Anticommutation bounds for Ising bonds with mixed axes on a sawtooth ring of 4 triangles

With Pauli matrices X, Y, Z on 8 sites, H is the sum of
XᵢXⱼ on i–j = 1–2, 1–8, 2–3, 3–5, 5–7, 7–8
ZᵢZⱼ on i–j = 1–3, 1–7, 3–4, 4–5, 5–6, 6–7
Bound its lowest eigenvalue E₀.

Bounds, including those on the stars' eigenvalues, are rounded outwards (lower ones down, upper ones up). Percentages come from the printed bounds.

The 12 terms alone give E₀ ≥ −12×1 = −12. If strings P anticommute in pairs, (Σ cP)² = Σ c². Split H into such groups, and add up their minima:
  X₁X₂ + Z₁Z₃ ≥ −√2
  X₁X₈ + Z₁Z₇ ≥ −√2
  X₂X₃ + Z₃Z₄ ≥ −√2
  X₃X₅ + Z₄Z₅ ≥ −√2
  X₅X₇ + Z₅Z₆ ≥ −√2
  X₇X₈ + Z₆Z₇ ≥ −√2
So E₀ ≥ −6×√2 ≥ −8.486.

Or split H into stars, each with half of each of one site's bonds. Their lowest eigenvalues are at least −1.415 for {1,3,5,7} and −1 for {2,4,6,8}, so E₀ ≥ −9.66.

From above, take a stabilizer state with X₁X₂ = X₁X₈ = X₂X₃ = X₇X₈ = Z₄Z₅ = Z₅Z₆ = −1. The other 6 terms average 0, as each anticommutes with one of these (X₃X₅ with Z₄Z₅, X₅X₇ with Z₄Z₅, Z₁Z₃ with X₁X₂, Z₁Z₇ with X₁X₂, Z₃Z₄ with X₂X₃, Z₆Z₇ with X₇X₈). So E₀ ≤ −6×1 = −6.

Diagonalization certifies −7.91567 ≤ E₀ ≤ −7.91566. Relative to that upper bound, the groups are 7.2% off, the stars 22% and the stabilizer state 24%. A moment bound minimizes ⟨H⟩ requiring only ⟨O†O⟩ ≥ 0, for O in the span of 1 and:
  the 24 single Paulis (22 moments after symmetry): no gain over −12
  the 12 terms, knowing only which anticommute (Lovász): E₀ ≥ −8.486, 7.2% off
  the terms, with their true products (34 moments): E₀ ≥ −8.486, 7.2% off
  + all strings on a site or bond (119 moments): E₀ ≥ −7.939, 0.29% off
  + products of touching terms (157 moments, 0.1 s): E₀ ≥ −7.91567, <0.001% off
  + products of any two terms (218 moments, 0.2 s): E₀ ≥ −7.91567, <0.001% off

Uncertified means of each type of term:
term | Lovász | last relaxation | a ground state
XX | −0.707 | −0.660 | −0.660
ZZ | −0.707 | −0.660 | −0.660